Rydberg blockade on a king's graph with vacancies (14 atoms), at detuning Δ = 4

14 atoms sit on a square grid of spacing 1 (dots are empty):
  1  2  3  4
  5  6  .  7
  8  9 10 11
  . 12 13 14
A radius of 1.6 blockades 31 pairs. No such pair may be doubly excited. In units of half the Rabi frequency, H = −Σ σˣᵢ − Δk on the allowed configurations, where k counts excited atoms and Δ = 4. Bound the lowest energy E₀.

Bounds, including those on Hψ/ψ, ⟨k⟩ and the cliques' levels, are rounded outwards (lower ones down, upper ones up). Widths come from the printed bounds.

Keeping the blockade only inside the cliques {1,2,5,6}, {3,4,7}, {8,9,12}, {10,11,13,14} enlarges the space, which can only lower the energy. Each clique is then a superatom whose drive grows as √size, with lowest level −(4 + √(16 + 4×4))/2 > −4.829 and −(4 + √(16 + 4×3))/2 > −4.646, so E₀ ≥ −2×4.829 − 2×4.646 = −18.95.

Off-diagonal elements are ≤ 0, so E₀ ≥ min Hψ/ψ for any ψ > 0 (Barta). The N(k) configurations with k excitations leave at most F(k) atoms free to be excited. Take ψ = 1.2ᵏ. Then Hψ/ψ (last column) is lowest for an excited set that leaves the most free:
k | N | such a set | its free atoms | F | −k/1.2 − 4k − 1.2F ≥
0 | 1 | {} | {1…14} | 14 | −16.8
1 | 14 | {4} | {1,2,5,6,8…14} | 11 | −18.04
2 | 60 | {1,3} | {8…14} | 7 | −18.07
3 | 91 | {1,3,8} | {10,11,13,14} | 4 | −19.3
4 | 40 | {1,3,8,10} | {} | 0 | −19.34
So this ψ gives E₀ ≥ −19.34. From above, ψ = 2.2ᵏ weights the rows by N×4.84ᵏ ≈ 1, 67.8, 1406, 10,318, 21,950. The unrounded weights give ⟨k⟩ ≥ 3.604, so E₀ ≤ −(4 + 2/2.2)⟨k⟩ ≤ −17.69.

Now let ψ be any function of k. Barta gives E₀ ≥ −19.19 if every ratio r(k) = ψ(k+1)/ψ(k) has F(k)r(k) ≤ 19.19 − 4k − k/r(k−1). Rounding each down:
  r(0) = 19.19/14 → 1.37
  r(1) = (19.19 − 4 − 1/1.37)/11 → 1.314
  r(2) = (19.19 − 8 − 2/1.314)/7 → 1.381
  r(3) = (19.19 − 12 − 3/1.381)/4 → 1.254
and finally 19.19 − 16 − 4/1.254 ≈ 0.00021 ≥ 0. This is a tridiagonal eigenproblem with squared off-diagonals (k+1)F(k) = 14, 22, 21, 16. Rayleigh's upper bound replaces F(k) by its mean (k+1)N(k+1)/N(k), giving 14, 2²×60/14 ≈ 17.1, 3²×91/60 ≈ 13.7, 4²×40/91 ≈ 7.03.

Or each excited atom brings its own factor:
atoms | neighbours | factor | true occupation ≈
4 | 4: {3,7} | 1.55 | 0.56
1, 14 | 1: {2,5,6} | 1.38 | 0.56
2, 11 | 2: {1,3,5,6} | 1.38 | 0.23
3, 7 | 3: {2,4,6,7} | 1.55 | 0.17
8, 12 | 8: {5,6,9,12} | 1.6 | 0.38
5, 13 | 5: {1,2,6,8,9} | 1.08 | 0.07
9 | 9: {5,6,8,10,12,13} | 1.22 | 0.14
6, 10 | 6: {1,2,3,5,8,9,10} | 1.08 | 0.04
Of the 206 configurations, none is worse than the first of these three:
  {1,8,13} excited, {3,4,7} free: −12 − 1/1.38 − 1/1.6 − 1/1.08 − 3×1.55 ≥ −18.926
  {2,4,8,10} excited, none free: −16 − 1/1.38 − 1/1.55 − 1/1.6 − 1/1.08 ≥ −18.921
  {4,5,11,12} excited, none free: −16 − 1/1.55 − 1/1.08 − 1/1.38 − 1/1.6 ≥ −18.921
So E₀ ≥ −18.926, against −19.34 with one factor.

Barta's and Rayleigh's bounds, each optimized separately, with parameters counted after symmetry and widths relative to the 2.1589 that driving provably gains below −16:
  ψ(k), from the two tridiagonal eigenvalues (4 parameters): [−19.1892, −17.7186], 68%
  a factor per excited atom (8 parameters): [−18.9179, −18.0517], 40%
  × a function of k (11 parameters): [−18.8780, −18.0540], 38%
  × a factor per free atom (17 parameters): [−18.2939, −18.1524], 6.6%
  × pair factors at distance 2 in the blockade graph (30 parameters): [−18.2683, −18.1543], 5.3%
  eigenvector (all 206 configurations): [−18.1590, −18.1589]

Eigenvectors also give E₀ ≥ −17.2723 at Δ = 3.75 and −19.0557 at 4.25. By concavity in Δ, the ground state's ⟨k⟩ lies between 4(18.1589 − 17.2723) = 3.5464 and 4(19.0557 − 18.1589) = 3.5872. So a measurement finds one of the 40 maximum independent sets with probability ≥ ⟨k⟩ − 3 ≥ 0.5464 (numerically 0.63).